Bottom of the lowest band, from local energies, in an orthorhombic lattice with space group Pmmn

A particle in the infinite continuum has H = −∇² + V, where

V = 0.5 C₁ + 0.4 C₂ − 0.5 C₃
C₁ = cos z
C₂ = sin x sin y
C₃ = sin x sin z

The coordinates are the phases bᵢ·r of the cell's reciprocal basis, so ∇² = ∂x² + 1.5∂y² + 2∂z², with energies in units of ħ²b₁²/2m. Reciprocal vectors G = (h, j, l) have integer entries, and |G|² = h² + 1.5j² + 2l². Bound the least energy E₀, which is measured from V's mean.

Bounds are rounded outwards (lower ones down, upper ones up). Percentages come from the printed numbers.

Term by term V ≥ −(0.5×1 + 0.4×1 + 0.5×1) = −1.4, and subdividing the cell proves V ≥ v = −1.11. To improve on E₀ ≥ −1.11, write H = (∇ + ∇S)†·(∇ + ∇S) + ε, with S real and periodic. Here ε = V + ∇²S − |∇S|² is the local energy of exp(−S). The first term is nonnegative and annihilates exp(−S), so min ε ≤ E₀ ≤ max ε (Barta).

Build S from C₁, C₂ and C₃. Each symmetrized wave C below has −∇²C = tC, so its coefficient in ∇Cᵢ·∇Cⱼ is that in CᵢCⱼ times (tᵢ + tⱼ − t)/2.

wave | t | size at most
C₁ | 2 | 1
C₂ | 2.5 | 1
C₃ | 3 | 1
C₄ = sin y sin z | 3.5 | 1
C₅ = cos 2x | 4 | 1
C₆ = sin x sin y cos z | 4.5 | 1
C₇ = cos 2y | 6 | 1
C₈ = cos 2x sin y sin z | 7.5 | 1
C₉ = cos 2z | 8 | 1
C₁₀ = sin x sin 2z | 9 | 1
C₁₁ = cos 2x cos 2y | 10 | 1
C₁₂ = cos 2x cos 2z | 12 | 1

C₁² = 1/2 + (1/2) C₉, so |∇C₁|² = 1 − C₉
C₁C₂ = C₆, so ∇C₁·∇C₂ = 0
C₁C₃ = (1/2) C₁₀, so ∇C₁·∇C₃ = −C₁₀
C₂² = 1/4 − (1/4) C₅ − (1/4) C₇ + (1/4) C₁₁, so |∇C₂|² = 5/8 − (1/8) C₅ + (1/8) C₇ − (5/8) C₁₁
C₂C₃ = (1/2) C₄ − (1/2) C₈, so ∇C₂·∇C₃ = (1/2) C₄ + (1/2) C₈
C₃² = 1/4 − (1/4) C₅ − (1/4) C₉ + (1/4) C₁₂, so |∇C₃|² = 3/4 − (1/4) C₅ + (1/4) C₉ − (3/4) C₁₂

For S = s₁C₁ + s₂C₂ + s₃C₃, ε has mean −s₁² − 0.625 s₂² − 0.75 s₃², and its terms include C₁ times 0.5 − 2 s₁, C₂ times 0.4 − 2.5 s₂ and C₃ times −0.5 − 3 s₃.

The coefficients 0.25, 0.16 and −1/6 would make ∇²S cancel V. Tuned for a term-by-term estimate, S = 0.25 C₁ + 0.16 C₂ − 0.16 C₃ gives
ε = −0.0977 − 0.02 C₃ + 0.0256 C₄ + 0.0096 C₅ − 0.0032 C₇ + 0.0256 C₈ + 0.0561 C₉ − 0.08 C₁₀ + 0.016 C₁₁ + 0.0192 C₁₂.
The waves add up to at most 0.25530 in size, so E₀ ≥ −0.3530.

Tuned for the true minimum, S = 0.21 C₁ + 0.15 C₂ − 0.15 C₃ gives
ε = −0.0750375 + 0.08 C₁ + 0.025 C₂ − 0.05 C₃ + 0.0225 C₄ + 0.0084375 C₅ − 0.0028125 C₇ + 0.0225 C₈ + 0.038475 C₉ − 0.063 C₁₀ + 0.0140625 C₁₁ + 0.016875 C₁₂.
At (0, π/2, 3π/2), ε ≈ −0.1782, and subdivision proves −0.1961 ≤ ε ≤ 0.120 everywhere.

Since min ε is concave in S, it can be maximized numerically, and then proved by subdivision. The listed waves join S in order of their terms' sizes in the last ε above. The shortfall is measured from the upper end of −0.097047 ≤ E₀ ≤ −0.097046, which Ritz's method and a Schur complement give in 696 fully symmetric functions (the ground state is positive, so it has that symmetry).

waves in S | rounded coefficients of C₁, C₂, C₃ | E₀ ≥ | relative shortfall | time
C₁, C₂ and C₃ | 0.20, 0.16, −0.15 | −0.1941 | 100% | 66 ms
+ C₉, C₁₀ | 0.24, 0.15, −0.16 | −0.1593 | 64% | 0.1 s
+ C₄, C₈, C₁₂ | 0.24, 0.15, −0.16 | −0.1344 | 38% | 0.1 s
+ C₅, C₆, C₇, C₁₁ | 0.24, 0.16, −0.16 | −0.1084 | 12% | 0.5 s
+ 12 more from the previous row's ε | 0.24, 0.16, −0.17 | −0.0991 | 2.1% | 2.2 s
+ 24 more from the previous row's ε | 0.24, 0.16, −0.17 | −0.09720 | 0.16% | 1.3 s

Second-order perturbation theory gives −0.5²×(1/2)/2 − 0.4²×(1/4)/2.5 − 0.5²×(1/4)/3 ≈ −0.09933, which is provably too low, by about 2.4% of |E₀|.

Scale V by λ, and compare the first row's bound and relative shortfall with those of the Schur complement on the 4 functions of least t, which lowers λV among the rest to a floor proved afresh for each λ. Barta's bounds use the unrounded coefficients.

λ | E₀ at most | floor of λV | rounded coefficients in S | Barta | Schur
0.25 | −0.00619884 | −0.277 | 0.061, 0.040, −0.041 | −0.01424 (130%) | −0.00619932 (0.0077%)
1 | −0.097046 | −1.11 | 0.20, 0.16, −0.15 | −0.1941 (100%) | −0.09760 (0.57%)
4 | −1.26 | −4.43 | 0.50, 0.51, −0.40 | −1.80 (43%) | −1.96 (56%)
16 | −10.2 | −17.8 | 1.1, 1.2, −0.97 | −11.3 (11%) | −18.1 (77%)

Barta's bound is the higher only at λ = 4 and 16.